A one-dimensional mixture of four Bose gases with contact repulsion

Spinless particles fill an infinite line, with ħ = 1, total density 1 and pair potentials λc δ(x − x′). We bound the ground-state energy per particle, E, at λ = 0.05, 0.2, 1 and 5.

Species | Density | Mass | c with A | c with B | c with C | c with D
A (boson) | 0.3 | 1 | 4 | 4 | 0 | 0
B (boson) | 0.4 | 1 | 4 | 5 | 2 | 1
C (boson) | 0.1 | 1 | 0 | 2 | 8 | 3
D (boson) | 0.2 | 1 | 0 | 1 | 3 | 4

Bounds on E and e(γ) are rounded outwards (lower ones down, upper ones up). Gaps come from the printed numbers.

A Lieb–Liniger gas of density n, inverse mass μ and coupling g has the energy density μn³e(γ)/2, with γ = g/(μn). Here e rises from γ at weak coupling to π²/3, and is enclosed from its integral equation, at the unrounded γ. The lowest state of any symmetry is bosonic, so this is a lower bound for any set of species that share μ and g. Split H into such pieces, where the μ's of those that hold a species add to at most its 1/mass, and the g's of those that hold a pair to at most its λc. The pieces' energies add to a lower bound.

λ | Piece | n | μ | g | γ | e(γ) ≥ | Energy
0.05 | BCD | 0.7 | 0.18 | 0.05 | 0.397 | 0.3008 | 0.00929
0.05 | AB | 0.7 | 0.817 | 0.2 | 0.350 | 0.2698 | 0.03780
0.05 | CD | 0.3 | 0.5 | 0.1 | 0.667 | 0.4640 | 0.00313
0.05 | C | 0.1 | 0.32 | 0.25 | 7.81 | 2.128 | 0.00034
0.05 | D | 0.2 | 0.32 | 0.05 | 0.781 | 0.5271 | 0.00067
So E ≥ 0.0512. Unused coupling: BC 0.05.
0.2 | BCD | 0.7 | 0.19 | 0.2 | 1.50 | 0.8637 | 0.02814
0.2 | AB | 0.7 | 0.81 | 0.8 | 1.41 | 0.8254 | 0.11466
0.2 | CD | 0.3 | 0.61 | 0.4 | 2.19 | 1.113 | 0.00917
0.2 | C | 0.1 | 0.2 | 1 | 50.0 | 3.042 | 0.00030
0.2 | D | 0.2 | 0.2 | 0.2 | 5.00 | 1.768 | 0.00141
So E ≥ 0.1536. Unused coupling: BC 0.2.
1 | BCD | 0.7 | 0.18 | 1 | 7.94 | 2.140 | 0.0661
1 | AB | 0.7 | 0.815 | 3.97 | 6.96 | 2.037 | 0.2847
1 | CD | 0.3 | 0.815 | 2 | 8.18 | 2.163 | 0.0238
1 | A | 0.3 | 0.185 | 0.03 | 0.541 | 0.3905 | 0.0010
1 | B | 0.4 | 0.005 | 0.03 | 15.0 | 2.571 | 0.0004
1 | C | 0.1 | 0.005 | 5 | 10000 | 3.288 | 8×10⁻⁶
1 | D | 0.2 | 0.005 | 1 | 1000 | 3.276 | 0.0001
So E ≥ 0.376. Unused coupling: AB 0.03, BC 1.
5 | BCD | 0.7 | 0.18 | 5 | 39.7 | 2.982 | 0.0921
5 | AB | 0.7 | 0.815 | 19.3 | 33.8 | 2.934 | 0.4101
5 | CD | 0.3 | 0.815 | 10 | 40.9 | 2.991 | 0.0329
5 | A | 0.3 | 0.185 | 0.7 | 12.6 | 2.466 | 0.0062
5 | B | 0.4 | 0.005 | 0.7 | 350 | 3.252 | 0.0005
5 | C | 0.1 | 0.005 | 25 | 50000 | 3.288 | 8×10⁻⁶
5 | D | 0.2 | 0.005 | 5 | 5000 | 3.287 | 0.0001
So E ≥ 0.541. Unused coupling: AB 0.7, BC 5.

From above, a group of species shares one Lieb–Liniger wavefunction, with μ averaged over its particles and g over its pairs. Groups that overlap are independent, and add the mean field λc n n′ for each two of their species. Separate domains divide the line; n is then the density inside one, and its energy is weighted by its share.

λ | Group | Domain (share) | n | μ | g | γ | e(γ) ≤ | Energy
0.05 | AB | 1 (1) | 0.7 | 1 | 53/245 | 0.309 | 0.2423 | 0.04155
0.05 | CD | 1 (1) | 0.3 | 1 | 0.2 | 0.667 | 0.4641 | 0.00627
Mean field adds 0.00800, so E ≤ 0.0559.
0.2 | AB | 1 (1) | 0.7 | 1 | 212/245 | 1.24 | 0.74972 | 0.12858
0.2 | CD | 1 (1) | 0.3 | 1 | 0.8 | 2.67 | 1.2609 | 0.01702
Mean field adds 0.03200, so E ≤ 0.1776.
1 | A | 1 (0.49) | 30/49 | 1 | 4 | 6.53 | 1.988 | 0.1118
1 | CD | 1 (0.49) | 30/49 | 1 | 4 | 6.53 | 1.988 | 0.1118
1 | B | 2 (0.51) | 40/51 | 1 | 5 | 6.38 | 1.968 | 0.2421
So E ≤ 0.466.
5 | A | 1 (0.49) | 30/49 | 1 | 20 | 32.7 | 2.923 | 0.1644
5 | CD | 1 (0.49) | 30/49 | 1 | 20 | 32.7 | 2.923 | 0.1644
5 | B | 2 (0.51) | 40/51 | 1 | 25 | 31.9 | 2.915 | 0.3586
So E ≤ 0.688.

Method | λ = 0.05 | λ = 0.2 | λ = 1 | λ = 5
E ≥, pieces of one species (0.03 s per λ) | 0.0237 | 0.0634 | 0.124 | 0.154
E ≥, pieces of up to two species (0.09 s) | 0.0494 | 0.1480 | 0.360 | 0.534
E ≥, pieces of up to three species (0.09 s) | 0.0512 | 0.1536 | 0.376 | 0.541
E ≥, pieces of up to four species (0.09 s) | 0.0512 | 0.1536 | 0.376 | 0.541
E ≤, all independent | 0.0588 | 0.2035 | 0.825 | 3.656
E ≤, one group | 0.0596 | 0.2012 | 0.650 | 1.266
E ≤, all apart | 0.0955 | 0.3042 | 0.854 | 1.396
E ≤, best grouping | 0.0559 | 0.1776 | 0.466 | 0.688
best gap/upper bound | 8.4% | 14% | 19% | 21%